Spin- and valley-polarized electrons in graphene's n = 2 Landau level at ν = 1/5 with Thomas–Fermi repulsion: bounds in the thermodynamic limit

Spin- and valley-polarized electrons are restricted to graphene's n = 2 Landau level of the infinite plane, at filling ν = 1/5. In units of the magnetic length ℓ and e²/ℓ, the potential's Fourier transform is 2πf(q)/q with f = q/(1 + q), the level's form factor is F(q) exp(−q²/4) with F = 1 − (3/4) q² + (1/16) q⁴, and a uniform background cancels the q = 0 term. Bound e, the least energy per particle of a translation-invariant state.

Bounds are rounded outwards (lower ones down, upper ones up). Gaps come from the printed numbers.

A full level has the exchange energy −X, with X = ½∫ f F² exp(−q²/2) dq ≈ 0.113335 (rounded up), and uniform Hartree–Fock has e₀ = −νX ≈ −0.02267. Fourier components b_G of the local filling add Σ b_G² U(G)/(2ν), where U is the direct minus the exchange potential. These periodic states (the crystals are triangular), averaged over translations, bound e from above. Each shows its first shells with |b_G| > 0.002, with U at the unrounded G, and r collects the other shells and the rounding.
Stripes of wave number 1.2, G ≈ 1.20, 2.40, 3.60: e₀ + (5/2)·[2·0.187²·(−0.117) + 2·0.151²·(−0.050) + 2·0.101²·(−0.060) + r] ≤ −0.052, with r ≈ −9×10⁻⁵.
Electron crystal, G ≈ 1.20, 2.09, 2.41: e₀ + (5/2)·[6·0.139²·(−0.116) + 6·0.067²·(−0.032) + 6·0.047²·(−0.050) + r] ≤ −0.06093, with r ≈ −0.000332.
Two-electron bubbles, G ≈ 0.85, 1.48, 1.70: e₀ + (5/2)·[6·0.137²·(−0.065) + 6·0.053²·(−0.080) + 6·0.027²·(−0.047) + r] ≤ −0.048, with r ≈ −0.0016.
Three-electron bubbles, G ≈ 0.70, 1.20, 1.39: e₀ + (5/2)·[6·0.136²·0.023 + 6·0.050²·(−0.116) + 6·0.023²·(−0.094) + r] ≤ −0.024, with r ≈ −0.0013.

The pair projector on relative angular momentum m has the Fourier transform 4π L_m(q²) exp(−q²/2), with Laguerre's L_m. A positive-definite interaction costs at least its Hartree energy less its self-energy, which for that projector is ν − (−1)^m per particle. Pairs with even m don't occur, so their energies can be changed freely, and the others can be lowered. So add any pair energies w_m with w_m ≤ 0 for odd m and P(q) = f F² + 2q Σ w_m L_m(q²) ≥ 0 for q ≥ 0. Then e ≥ −X − (4/5) Σ_even w_m + (6/5) Σ_odd w_m.
With w₀, …, w₄ = −0.0317, 0, −0.0201, −0.0205, 0, Σ w_m L_m(x) = −0.0723 + 0.1017 x − 0.0816 x²/2! + 0.0205 x³/3!, at x = q². An exact root count shows P ≥ 0, with local minima of 5.5×10⁻⁵ at q ≈ 1.23 and 0.0076 at q ≈ 2.73. So e ≥ −0.113335 + (−4/5)·(−0.0518) + (6/5)·(−0.0205) ≥ −0.09650.
With w₀, …, w₈ = −0.0827, −0.02204, −0.04704, −0.03715, −0.01963, −0.00414, −0.00081, 0, 0.00013, Σ w_m L_m(x) = −0.21338 + 0.33061 x − 0.32618 x²/2! + 0.16599 x³/3! − 0.04338 x⁴/4! + 0.00172 x⁵/5! + 0.00283 x⁶/6! − 0.00104 x⁷/7! + 0.00013 x⁸/8!, at x = q². An exact root count shows P ≥ 0, with local minima of 1.2×10⁻⁵ at q ≈ 1.22, 0.00025 at q ≈ 2.27, 0.0023 at q ≈ 3.38 and 1.1 at q ≈ 4.64. So e ≥ −0.113335 + (−4/5)·(−0.15005) + (6/5)·(−0.06333) ≥ −0.06930.

The table gives nearly the best such bound, with w_m to six places, as more m are used, so its rows are separate certificates that can beat the more coarsely rounded working above. It also describes the dual optimum (uncertified): the rings where P = 0, which carry all its structure factor, and its pairs per particle in each channel, which would be 2/5 without correlations.
m ≤ | e ≥ | gap | first rings, q | pairs, m = 1, 3, … | time
0 | −0.11334 | 137% | – | – | 40 ms
2 | −0.11334 | 137% | – | – | 60 ms
4 | −0.09634 | 93% | 1.23, 2.73 | 0.18, 0 | 0.1 s
6 | −0.07051 | 25% | 1.24, 2.38, 3.71 | 0, 0, 0 | 0.2 s
8 | −0.06927 | 22% | 1.22, 2.27, 3.38 | 0, 0, 0, 6×10⁻⁵ | 0.2 s
12 | −0.06925 | 22% | 1.22, 2.26, 3.37 | 0, 0, 0, 0.05 | 0.3 s
20 | −0.06903 | 21% | 1.21, 2.17, 2.67 | 0, 0, 0, 0.42 | 0.7 s
32 | −0.06895 | 21% | 1.20, 2.05, 2.41 | 0, 0, 0, 0.48 | 1 s
So −0.06895 ≤ e ≤ −0.06093, with the lower bound from the row m ≤ 32, whose own certificate isn't printed. Gaps are shares of e₀ − (−0.06093) = 0.03826, and include the trial state's error.

Other fillings, with m ≤ 20:
ν | e ≥ | e ≤ | best state tried
1/6 | −0.06085 | −0.05668 | electron crystal
1/4 | −0.07807 | −0.06260 | electron crystal
1/3 | −0.08801 | −0.07364 | two-electron bubbles
2/5 | −0.09561 | −0.07688 | two-electron bubbles
1/2 | −0.10662 | −0.08233 | stripes of wave number 1.1